Certified correlations of the spin-3/2 Heisenberg sawtooth chain

Each cell n ∈ ℤ has spins aₙ and bₙ of length 3/2 (ħ = 1), and

H = Σₙ [aₙ·bₙ + bₙ·aₙ₊₁ − 2 aₙ·aₙ₊₁].

Bound the mean of O = aₙ·bₙ₊₁, averaged over n, in every ground state, and then other correlations.

Bounds are rounded outwards (lower ones down, upper ones up). Widths come from the printed bounds.

The spectrum of O runs from −3.75 to 2.25. A matrix-product state of bond dimension χ = 48 has energy at most U = −9.7807 per cell. A ground state of H is a trial state for H + tΣₙO, so if that operator's energy is at least L(t), then t⟨O⟩ ≥ L(t) − U.

For t = 2, that operator is the sum of the translates of

K = 0.5 a₁·b₁ + 0.5 a₂·b₂ + b₁·a₂ − 2 a₁·a₂ + 2 a₁·b₂.

The lowest sectors of K begin at −16.768 for total spin 0, −15.830 for 1 and −13.942 for 2. So ⟨O⟩ ≥ (−16.768 + 9.7807)/2 ≥ −3.494.

For t = −0.5, take

K = a₂·b₂ + b₁·a₂ − 2 a₁·a₂ − 0.5 a₁·b₂.

The lowest sectors of K begin at −9.024 for total spin 0, −8.936 for 1 and −8.650 for 2. So ⟨O⟩ ≤ (−9.024 + 9.7807)/(−0.5) ≤ −1.513.

Averaged over translations, any state's density matrix on the consecutive sites a₁, b₁, a₂, b₂, a₃, b₃ (written a₁…b₃) has equal marginals on its first and last four spins. Minimizing the energy over all such matrices, at round values of t picked with hindsight from the optimization below, gives:

t | L(t) | ⟨O⟩
−2 | −9.081 | ≤ −0.349
−1 | −8.220 | ≤ −1.560
−0.5 | −8.927 | ≤ −1.707
1 | −12.751 | ≥ −2.971
2 | −15.592 | ≥ −2.906
5 | −24.846 | ≥ −3.014

With t optimized for each side, and shown rounded, the interval closes as follows. Each row rests on separate certificates, which are not printed. Widths are fractions of the operator's spectral range.

best cluster tried of each length, by L(0) | L(0) | best t (lower, upper) | ⟨O⟩ | width | time
a₁…b₂ | −10.50001 | 4.63, −0.7197 | −3.399 to −1.822 | 26% | 0.7 s
a₁…a₃ | −10.123 | 1.882, −0.714 | −2.905 to −1.858 | 17% | 0.4 s
a₁…b₃ | −10.123 | 1.882, −0.7393 | −2.905 to −1.864 | 17% | 3 s

Without any U, a₁…b₃ allows −3.75 to 2.25; with U = −8.99999 (χ = 1), −3.167 to −0.869; with U = −9.568 (χ = 2), −3.001 to −1.577; with U = −9.715 (χ = 4), −2.938 to −1.775.

The same method bounds other means. The last two columns, from the density matrix that gives L(0) and from the trial state, are uncertified.

operator | spectral range | proved on a₁…b₃ | width | at L(0) | trial state
aₙ·bₙ | 6 | −3.188 to −2.390 | 13% | −2.847 | −2.740
aₙ·aₙ₊₁ | 6 | 1.992 to 2.25 | 4.3% | 2.214 | 2.150
(aₙ·bₙ)² | 13.5 | 7.516 to 10.729 | 24% | 9.169 | 8.773
bₙ·bₙ₊₁ | 6 | 1.668 to 2.25 | 9.7% | 2.214 | 2.150
aₙ·bₙ₊₁ | 6 | −2.905 to −1.864 | 17% | −2.484 | −2.180
aₙ·aₙ₊₂ | 6 | 1.660 to 2.25 | 9.8% | 2.214 | 1.969

These averages over n have consequences. The spins aₙ and bₙ are entangled for at least some n, as −2.39 < −2.25, the limit for separable states.